⁶⁷Ga in the p3/2–f5/2–p1/2 shell model with a Gaussian force

⁶⁷Ga is modelled as three protons and eight neutrons outside an inert ⁵⁶Ni core, in the finite basis of the orbits 1p3/2, 0f5/2 and 1p1/2 at ε = 0, 0.8 and 1.1 MeV. They interact only through the force v exp(−r₁₂²/(0.8 b)²), for oscillator orbitals of length b, with v = −48, −32, −8 and 20 MeV in triplet-even, singlet-even, triplet-odd and singlet-odd states. Bound the ground-state energy E, the lowest of 13,029 levels.

Bounds are rounded outwards (lower ones down, upper ones up). Gaps come from the printed numbers, and each set of other percentages is rounded to sum to 100%, counting any unlisted rest.

Diagonal elements of the interaction V, in MeV:
p3/2–p3/2, J = 0…3: −1.30, −0.96, −0.47, −1.66
p3/2–f5/2, J = 1…4: −2.04, −0.92, −0.59, −0.82 (T = 0) and −0.20, −0.24, −0.12, −0.58 (T = 1)
p3/2–p1/2, J = 1, 2: −1.90, −1.66 (T = 0) and −0.15, −0.79 (T = 1)
f5/2–f5/2, J = 0…5: −1.33, −0.84, −0.48, −0.67, −0.23, −1.60
f5/2–p1/2, J = 2, 3: −0.42, −1.31 (T = 0) and −0.53, −0.14 (T = 1)
p1/2–p1/2, J = 0, 1: −0.73, −1.25
Between J = 0 pairs in p3/2, f5/2, p1/2, V ≈ [−1.30, −0.46, −0.82; −0.46, −1.33, −0.36; −0.82, −0.36, −0.73].

Average over all determinants of protons (p3/2)³, neutrons (p3/2)⁴ (f5/2)⁴. Pair counts times means of the unrounded V, isospin 0 then 1, are 7.5·(−1.45023) + 13.5·(−0.60624) for p3/2–p3/2, 6·(−0.92357) + 22·(−0.32832) for p3/2–f5/2 and 6·(−0.38925) for f5/2–f5/2. With Σε = 3.2, this centroid gives E ≤ −30.96.

H is the sum over 55 pairs of V + (ε₁ + ε₂)/10, whose lowest eigenvalues, with their (J, T), are at least −2.892 (1, 0), −2.550 (1, 0), −2.152 (0, 1) and −1.828 (3, 0). So E ≥ 55·(−2.892) ≥ −159.06. By Sasaki's bound one pair state holds at most (11 − 1)/2 = 5 pairs, so filling the multiplets gives E ≥ 15·(−2.892) + 15·(−2.550) + 15·(−2.152) + 10·(−1.828) ≥ −132.19.

Minimizing ⟨H⟩ over two-body density matrices that obey necessary conditions gives a lower bound. Coupled to good angular momentum, the matrix has 63 entries, with ⟨T²⟩ ≥ 35/4. D, Q and G require ⟨O†O⟩ ≥ 0 for O = aa, a†a† and a†a, and T1 and T2 require ⟨O†O + OO†⟩ ≥ 0 for a†a†a† and a†a†a, in blocks labelled by the rank and isospin of O. Where a row's optimum clearly violates a block not yet imposed, one is named. The last row gives up isospin averaging, to fix exactly Z = 3 valence protons.
conditions | blocks, largest size | E ≥ | gap | violated eigenvalue | time
D | 10, 5 | −128.32 | 1409% | G(1, 0): −6.2 | 20 ms
DQ | 20, 5 | −124.14 | 1345% | G(1, 0): −4.1 | 30 ms
DG | 22, 8 | −43.94 | 101% | Q(1, 0): −0.092 | 40 ms
DQG | 32, 8 | −43.85 | 99.8% | T2(5/2, 1/2): −0.26 | 50 ms
+T1 | 45, 22 | −42.12 | 73% | T2(3/2, 1/2): −0.13 | 0.1 s
+T2 | 60, 66 | −40.47 | 47% | – | 0.8 s
+sharp Z | 64, 130 | −38.27 | 13% | – | 14 s
From above, Hartree–Fock (0.2 s) gives −36.44 and diagonalization (13,029 states, 0.8 s) gives −37.41. So −38.27 ≤ E ≤ −37.41 MeV, with the lower bound from the +sharp Z row, whose own certificate isn't printed. Gaps to that upper bound are shares of 6.45 MeV, the trial state's gain below the centroid.

In the trial state, the DQG certificate's squares make up its gap of 6.44 MeV (G 83%, D 16%, Q 1%). Of its 12 G blocks, these matter most. Listed, from unrounded values, are the lowest eigenvalue at the DQ optimum, the MeV lost if the block is dropped, its squares' value in the trial state, and the main transitions in its leading square.
block | eigenvalue | loss | value | transitions
(1, 0) | −4.07 | 5.1 | 0.55 | 48% p3/2→p3/2, 39% f5/2→f5/2, 11% f5/2→p3/2
(1, 1) | −1.91 | 3.1 | 3.12 | 28% f5/2→f5/2, 27% p3/2→p3/2, 21% p1/2→p3/2
(2, 0) | −3.94 | 1.5 | 0.31 | 39% f5/2→p3/2, 34% f5/2→p1/2, 7% p1/2→p3/2
(3, 0) | −3.86 | 1.4 | 0.26 | 57% f5/2→f5/2, 32% f5/2→p1/2, 6% p1/2→f5/2
(2, 1) | −1.33 | 0.76 | 0.92 | 34% p1/2→p3/2, 31% f5/2→p1/2, 13% f5/2→p3/2
(4, 0) | −2.97 | 0.12 | 0.16 | 77% f5/2→p3/2, 23% p3/2→f5/2

The orbits' occupations (uncertified), and the number of pairs in the fullest J = 0 isotriplet, with I the total spin:
optimum | p3/2 | f5/2 | p1/2 | pairs | ⟨I²⟩
DQ | 4.00 | 5.00 | 2.00 | 41.50 | −515.3
DQG | 4.93 | 3.98 | 2.09 | 2.57 | 0.1
+T1 | 5.36 | 3.67 | 1.97 | 2.51 | 0.03
+T2 | 6.41 | 1.93 | 2.66 | 2.48 | 0.6
Hartree–Fock | 6.63 | 2.10 | 2.26 | 2.14 | 9.3
diagonalization | 6.61 | 2.22 | 2.16 | 2.14 | 3.8
The +T2 optimum is still no state, as an odd number of nucleons has ⟨I²⟩ ≥ 3/4.

With ⟨H⟩ ≤ −37.41 added, the last rung proves that the lowest state has, on average, 5.02 to 6.93 nucleons in p3/2, 2.00 to 3.92 in f5/2 and 1.16 to 3.19 in p1/2. So f5/2 holds at least 0.08 fewer than the 4 of simple filling.